A parabolic quantum dot with Rashba coupling and an exchange field

An electron in the continuum plane has H = ½π² + ½r² + 0.25(σ_xπ_y − σ_yπ_x) − 0.25σ_z, with π = p, Pauli matrices σ and ħ = m = e = 1. Enclose E, the lowest level with J = L_z + σ_z/2 = 3/2.

Bounds, including intermediate ones, are rounded outwards (lower ones down, upper ones up). Relative gaps and percentages come from the printed numbers.

With n₊ and n₋ circular quanta, L_z = n₊ − n₋ and the energy is 1 + n₊ + n₋ − 0.25σ_z. The coupling raises n₊ while turning ↑ to ↓, with the squared element 0.0625(n₊ + 1), and raises n₋ while turning ↓ to ↑, with 0.0625(n₋ + 1). The sector is a chain with energies aᵢ and bonds bᵢ from i to i + 1:
i | n₊, n₋, spin | aᵢ | bᵢ²
0 | 1, 0, ↑ | 1.75 | 0.125
1 | 2, 0, ↓ | 3.25 | 0.0625
2 | 2, 1, ↑ | 3.75 | 0.1875
3 | 3, 1, ↓ | 5.25 | 0.125
4 | 3, 2, ↑ | 5.75 | 0.25
5 | 4, 2, ↓ | 7.25 | 0.1875
6 | 4, 3, ↑ | 7.75 | 0.3125

Read as a gauge field, the coupling costs 0.0625, and the diamagnetic inequality gives H ≥ 1 − 0.0625 − 0.25 = 0.6875.

Cutting the chain gives upper bounds. For lower bounds, Cauchy–Schwarz trades each bond b of the tail for shifts −w and −b²/w of its two sites. If the tail then stays above ε, there are at most as many levels below ε as negative pivots dᵢ = aᵢ − ε − bᵢ²/dᵢ₊₁.

Keep 3 sites, with w alternating between 0.053 and 0.032 from b₂ on. Site 3 becomes 5.25 − 0.032 − 0.1875/0.053 ≥ 1.680264, and site 4 becomes 5.75 − 0.053 − 0.125/0.032 ≥ 1.790750. Every two sites these rise by 0.82 and 0.047. At ε = 1.669346:
  d₂ = 2.080654 − 0.053 ≈ 2.027654
  d₁ = 1.580654 − 0.0625/2.027654 ≈ 1.549830201
  d₀ = 0.080654 − 0.125/1.549830201 ≈ 0.0000000032
With no negative pivots, E ≥ 1.669346. The plain cut at ε = 1.669385 has
  d₂ = 2.080615
  d₁ = 1.580615 − 0.0625/2.080615 ≈ 1.5505758
  d₀ = 0.080615 − 0.125/1.5505758 ≈ −0.00000021
With one negative pivot, E ≤ 1.669385.

Keep 5 sites, with w alternating between 0.046 and 0.032 from b₄ on. Site 5 becomes 7.25 − 0.032 − 0.25/0.046 ≥ 1.7832173913, and site 6 becomes 7.75 − 0.046 − 0.1875/0.032 ≥ 1.8446250000. Every two sites these rise by 0.64 and 0.047. At ε = 1.6693461369:
  d₄ = 4.0806538631 − 0.046 ≈ 4.034654
  d₃ = 3.5806538631 − 0.125/4.034654 ≈ 3.54967227
  d₂ = 2.0806538631 − 0.1875/3.54967227 ≈ 2.0278320853
  d₁ = 1.5806538631 − 0.0625/2.0278320853 ≈ 1.54983277074
  d₀ = 0.0806538631 − 0.125/1.54983277074 ≈ 0.000000000077
With no negative pivots, E ≥ 1.6693461369. The plain cut at ε = 1.6693461409 has
  d₄ = 4.0806538591
  d₃ = 3.5806538591 − 0.125/4.08065386 ≈ 3.550021513
  d₂ = 2.0806538591 − 0.1875/3.550021513 ≈ 2.0278372778
  d₁ = 1.5806538591 − 0.0625/2.0278372778 ≈ 1.54983284566
  d₀ = 0.0806538591 − 0.125/1.54983284566 ≈ −0.000000000024
With one negative pivot, E ≤ 1.6693461409.

In exact arithmetic, with gaps relative to the oscillator energy 1:
sites | first w | lower | upper | relative gap | seconds
1 | 0.081 | 1.668 | 1.751 | 0.083 | 0.04
2 | 0.032 | 1.6692 | 1.6709 | 0.0017 | 0.04
3 | 0.053 | 1.669346 | 1.669385 | 3.9e-5 | 0.04
4 | 0.032 | 1.66934612 | 1.66934649 | 3.7e-7 | 0.04
5 | 0.046 | 1.6693461369 | 1.6693461409 | 4.0e-9 | 0.05

The eigenstate's weights on sites 0 to 4 are about 0.9498, 0.0494, 7.5e-4, 1.1e-5 and 8.6e-8 (uncertified). They give ⟨σ_z⟩ ≈ 0.901. Second-order perturbation theory from site 0 gives 1.75 − 0.125/1.5 ≈ 1.66667, which is below the best lower bound by 0.27% of 1.

The lowest level at six values of J:
J | without the coupling | lower | upper
3/2 | 1.75 | 1.66934 | 1.66935
1/2 | 0.75 | 0.70861 | 0.70862
−1/2 | 1.25 | 1.14183 | 1.14184
−3/2 | 2.25 | 2.06058 | 2.06059
−5/2 | 3.25 | 2.99262 | 2.99263
−7/2 | 4.25 | 3.93300 | 3.93301
Of these, J = 1/2 is the lowest. Any other J has n₊ ≥ 2 or n₋ ≥ 4, so its quanta carry at least 2. Completing squares with a share 0.2 of that energy absorbs the coupling, and leaves at least 1 + 0.8·2 + min(−0.25 − 0.0625/0.2, 0.25 − 0.0625/0.2) ≥ 2.037, so J = 1/2 is the ground state.